The second light-hole miniband of a GaAs/AlGaAs superlattice with five layers in 11.9 nm

At zero in-plane momentum, a light hole's envelope u(z) has H = −(d/dz) p (d/dz) + V, with p = (38.1/m) meV nm² for a relative mass m. These model layers repeat without end:

layer | material | d (nm) | V (meV) | m
1 | Al0.4Ga0.6As | 1.2 | 200 | 0.13
2 | GaAs | 3.5 | 0 | 0.09
3 | Al0.4Ga0.6As | 1.2 | 200 | 0.13
4 | GaAs | 3.5 | 0 | 0.09
5 | Al0.1Ga0.9As | 2.5 | 50 | 0.1

Enclose miniband 2 for all Bloch vectors, in meV.

All bounds are rounded outwards (lower ones down, upper ones up). Widths, gaps and percentages come from the printed bounds.

A free (Neumann) cut lets u jump, so it can only lower the levels. A hard (Dirichlet) one forces u = 0, and can only raise them. Neither leaves any dependence on the Bloch vector. Cutting all five interfaces leaves boxes with levels V + p(jπ/d)², from j = 0 if free and j = 1 if hard. Here p ≈ 293.1, 423.33, 293.1, 423.33, 381.0 and pπ²/d² ≈ 2009, 341.1, 2009, 341.1, 601.7. Rounded outwards, the free levels start 0, 0, 50 and the hard ones 342, 342, 652.

Cutting through the middles of layers 1 and 3 leaves two wells.

between layers | lowest free levels ≥ | lowest hard levels ≤
1 and 3 | 44.6, 281.0 | 162.6, 671.0
3 and 1 | 41.0, 156.9 | 86.9, 312.6

Sorted, these put miniband 2 in [44.6, 162.6] and miniband 3 above 156.9, which doesn't separate them.

Each level is certified by a count. A layer's solution with end values u and w gives ⟨H − E⟩ = a(u² + w²) − 2buw, where q = √(|E − V|/p), a = pq cot qd and b = pq/sin qd (hyperbolic if E < V). Adding these forms gives an exact Schur complement, a cyclic matrix in which neighbouring interfaces couple by −b (the last by +b if u is antiperiodic). So the levels below E number Σ ⌊qd/π⌋, over layers with E > V, plus that matrix's negative pivots (Wittrick–Williams).

By Floquet theory the bottom of miniband 2 is the second antiperiodic level. At E = 77.6, with p and q unrounded in the later columns:

layer | E − V | q | qd | a | b
1 | −122.4 | 0.6462 | 0.775 | 291.334 | 221.366
2 | 77.6 | 0.4281 | 1.499 | 13.126 | 181.722
3 | −122.4 | 0.6462 | 0.775 | 291.334 | 221.366
4 | 77.6 | 0.4281 | 1.499 | 13.126 | 181.722
5 | 27.6 | 0.2691 | 0.673 | 128.674 | 164.538

From the interface before layer 1, the diagonal is 420.008, 304.460, 304.460, 304.460, 141.800 and the corner entry 164.538. These rounded entries have pivots 420, 188, 129, −76.6, 0.69, of the same signs as the exact ones, so the count is 0 + 1 = 1 and the bottom is above 77.6.

The top of miniband 2 is the second periodic level. At E = 116.8:

layer | E − V | q | qd | a | b
1 | −83.2 | 0.5328 | 0.639 | 276.638 | 228.352
2 | 116.8 | 0.5253 | 1.838 | −60.976 | 230.572
3 | −83.2 | 0.5328 | 0.639 | 276.638 | 228.352
4 | 116.8 | 0.5253 | 1.838 | −60.976 | 230.572
5 | 66.8 | 0.4187 | 1.047 | 92.190 | 184.255

From the interface before layer 1, the diagonal is 368.828, 215.662, 215.662, 215.662, 31.214 and the corner entry −184.255. These rounded entries have pivots 369, 74.3, −500, 320, −0.097, of the same signs as the exact ones, so the count is 0 + 2 = 2 and the top is below 116.8.

Bisecting on the same count gives the levels for each choice of cut:

cut at | bottom ≥ | top ≤ | excess over the last row's width | time
every interface | 0 | 342 | 773% | –
every barrier | 44.6 | 162.6 | 201% | 0.3 s
middle of layer 1 only | 74.1 | 126.8 | 35% | 83 ms on average
middle of layer 2 only | 75 | 192 | 199% | –
middle of layer 3 only | 65.2 | 120.7 | 42% | –
middle of layer 4 only | 59 | 167 | 176% | –
middle of layer 5 only | 76.6 | 126.0 | 26% | –
no cut | 77.62 | 116.80 | – | 57 ms

The free cut in layer 3 loses about 12 at the bottom. Adding γu² just after it and subtracting γu² just before it changes nothing in the uncut crystal, but makes the bound 75.35 at γ = −130, 77.62 at γ = −260 and 75.61 at γ = −520 meV nm. These γ are chosen from the uncut crystal's edge state, as about half, once and twice its p(du/dz)/u ≈ −262 there.

With no cut, the bottom is also at most 77.63 and the top at least 116.79, so the width lies in [39.16, 39.18]. Miniband 1 ends in [58.79, 58.80], so the gap below lies in [18.82, 18.84]. Miniband 3 starts in [191.72, 191.73], so the gap above lies in [74.92, 74.94].